Free energy of a mixed-spin Heisenberg cluster on a 3×3 torus

Quantum spins a, c, e, g, i of size 1 and b, d, f, h of size 1/2 have H = ΣJ S·S′ = a·b + a·d + b·c + b·e + c·f + d·e + d·g + e·f + e·h + f·i + g·h + h·i − 2 (a·c + a·g + b·h + c·i + d·f + g·i). With ħ and Boltzmann's constant 1, bound F = −T ln Z at T = 2.

Bounds are rounded outwards (lower ones down, upper ones up), and the gaps between them come from the printed numbers.

There are 3⁵ × 2⁴ = 3888 states. With X = S(S + 1) = 2 and 3/4, the means mₙ of Hⁿ over them are m₁ = 0, m₂ = ΣJ²XX′/3 = (12×(3/4)×2 + 4×4×2² + 2×4×(3/4)²)/3 = 173/6 and, with six triangles, abc, adg, beh, cfi, def and ghi, m₃ = (2/3)ΣΠ(JX) − ΣJ³XX′/6 = (2/3)(−4×6 − 2×9/4) − (−119)/6 = 5/6. Exact integer traces give the next ones as 21661/9, −25295/54, 2728931/9, −7622314/27.

Adding angular momenta, b·(a + c + e) ≥ −2, −2 c·(a + i) ≥ −4, d·(a + e + g) ≥ −2, −2 g·(a + i) ≥ −4, −2 b·h ≥ −1/2, f·(c + e + i) ≥ −2, −2 d·f ≥ −1/2 and h·(e + g + i) ≥ −2, so H ≥ −17. Likewise b·(a + c + e) ≤ 3/2, −2 c·(a + i) ≤ 6, d·(a + e + g) ≤ 3/2, −2 g·(a + i) ≤ 6, −2 b·h ≤ 3/2, f·(c + e + i) ≤ 3/2, −2 d·f ≤ 3/2 and h·(e + g + i) ≤ 3/2, so H ≤ 21.

Z/3888 is the mean over the spectrum of φ(x) = exp(−(1/2)x), whose derivatives alternate in sign. A Gauss, Radau or Lobatto rule replaces the spectrum by a few weighted nodes with the same first K moments. It fixes none, one or both of those two ends as nodes, and the others are the roots of an orthogonal polynomial. By Hermite's remainder it overestimates Z if it has a node at −17, and otherwise underestimates it.
K = 2: Radau gives (173/1907) φ(−17) + 0.9093 φ(173/102) ≈ 445.9 + 0.4, so F ≥ −28.734.
   Radau gives 0.9386 φ(−173/126) + (173/2819) φ(21) ≈ 1.865 + 2×10⁻⁶, so F ≤ −17.777.
K = 3: Lobatto gives 0.05485 φ(−17) + 0.9160 φ(687/1969) + 0.02918 φ(21) ≈ 269.58 + 0.77 + 8×10⁻⁷, so F ≥ −27.731.
   Gauss, from the roots of 1038x² − 30x − 29929, gives 0.50135 φ(−5.3552) + 0.49865 φ(5.384) ≈ 7.295 + 0.034, so F ≤ −20.514.
K = 4: Radau, from the roots of 811689x² − 2915880x − 18497927, gives 0.018467 φ(−17) + 0.6328 φ(−3.304) + 0.3487 φ(6.897) ≈ 90.76 + 3.30 + 0.01, so F ≥ −25.620.
   Radau, from the roots of x² + 2.759x − 25.01, gives 0.3804 φ(−6.567) + 0.6115 φ(3.808) + 0.008077 φ(21) ≈ 10.145 + 0.091 + 2×10⁻⁷, so F ≤ −21.183.
K = 5: Lobatto, from the roots of x² − 0.9733x − 23.70, gives 0.012601 φ(−17) + 0.52726 φ(−4.406) + 0.45616 φ(5.379) + 0.0039775 φ(21) ≈ 61.93 + 4.77 + 0.03 + 1×10⁻⁷, so F ≥ −24.933.
   Gauss, from the roots of x³ + 0.35675x² − 83.482x − 11.119, gives 0.1658 φ(−9.251) + 0.6546 φ(−0.1331) + 0.1796 φ(9.027) ≈ 16.92 + 0.70 + 0.002, so F ≤ −22.269.
K = 6: Radau, from the roots of x³ − 4.6099x² − 65.641x + 102.07, gives 0.0059709 φ(−17) + 0.28285 φ(−6.949) + 0.59174 φ(1.453) + 0.11944 φ(10.11) ≈ 29.35 + 9.13 + 0.29 + 0.0008, so F ≥ −23.847.
   Radau, from the roots of x³ + 3.842x² − 73.87x − 98.27, gives 0.11875 φ(−10.160) + 0.6207 φ(−1.274) + 0.2591 φ(7.592) + 0.001434 φ(21) ≈ 19.09 + 1.17 + 0.01 + 4×10⁻⁸, so F ≤ −22.549.

Twenty traces took 27 s. Gaps are relative to −T ln 3888 − F, which is 6.63 at the last row's midpoint, and some odd K are skipped.
K | F ≥ | F ≤ | gap
6 | −23.847 | −22.549 | 20%
7 | −23.576 | −22.931 | 9.7%
8 | −23.279 | −23.022 | 3.9%
9 | −23.225 | −23.122 | 1.6%
10 | −23.178 | −23.142 | 0.54%
12 | −23.1645 | −23.1610 | 0.053%
14 | −23.16317 | −23.16290 | 0.0041%
16 | −23.163059 | −23.163044 | 0.00023%
17 | −23.1630547 | −23.1630511 | 5.4×10⁻⁵%
For the lower bound at K = 6, the bond-by-bond floor −21 gives −24.950, and the floor −16.52 from a certified diagonalization gives −23.742.

The susceptibility has χT = tr M²e^(−H/T)/Z, with M = ΣSᶻ. The same rules bound that trace, on the spectrum weighted by M², and it is divided by the opposite bound on Z. The mean of M² over all states is ΣX/3 = 13/3, that of M²H is (2/9)ΣJXX′ = −65/18, and higher powers of H give 3323/27, −7160/27, 261448/27, −2473970/81. With K = 12:
T | F ≥ | F ≤ | χT ≥ | χT ≤
8 | −67.919 | −67.918 | 4.751 | 4.752
4 | −36.603 | −36.602 | 5.010 | 5.011
2 | −23.165 | −23.161 | 4.82 | 4.85
1 | −18.85 | −18.66 | 3.47 | 4.99
1/2 | −17.81 | −17.05 | 0.85 | 17.60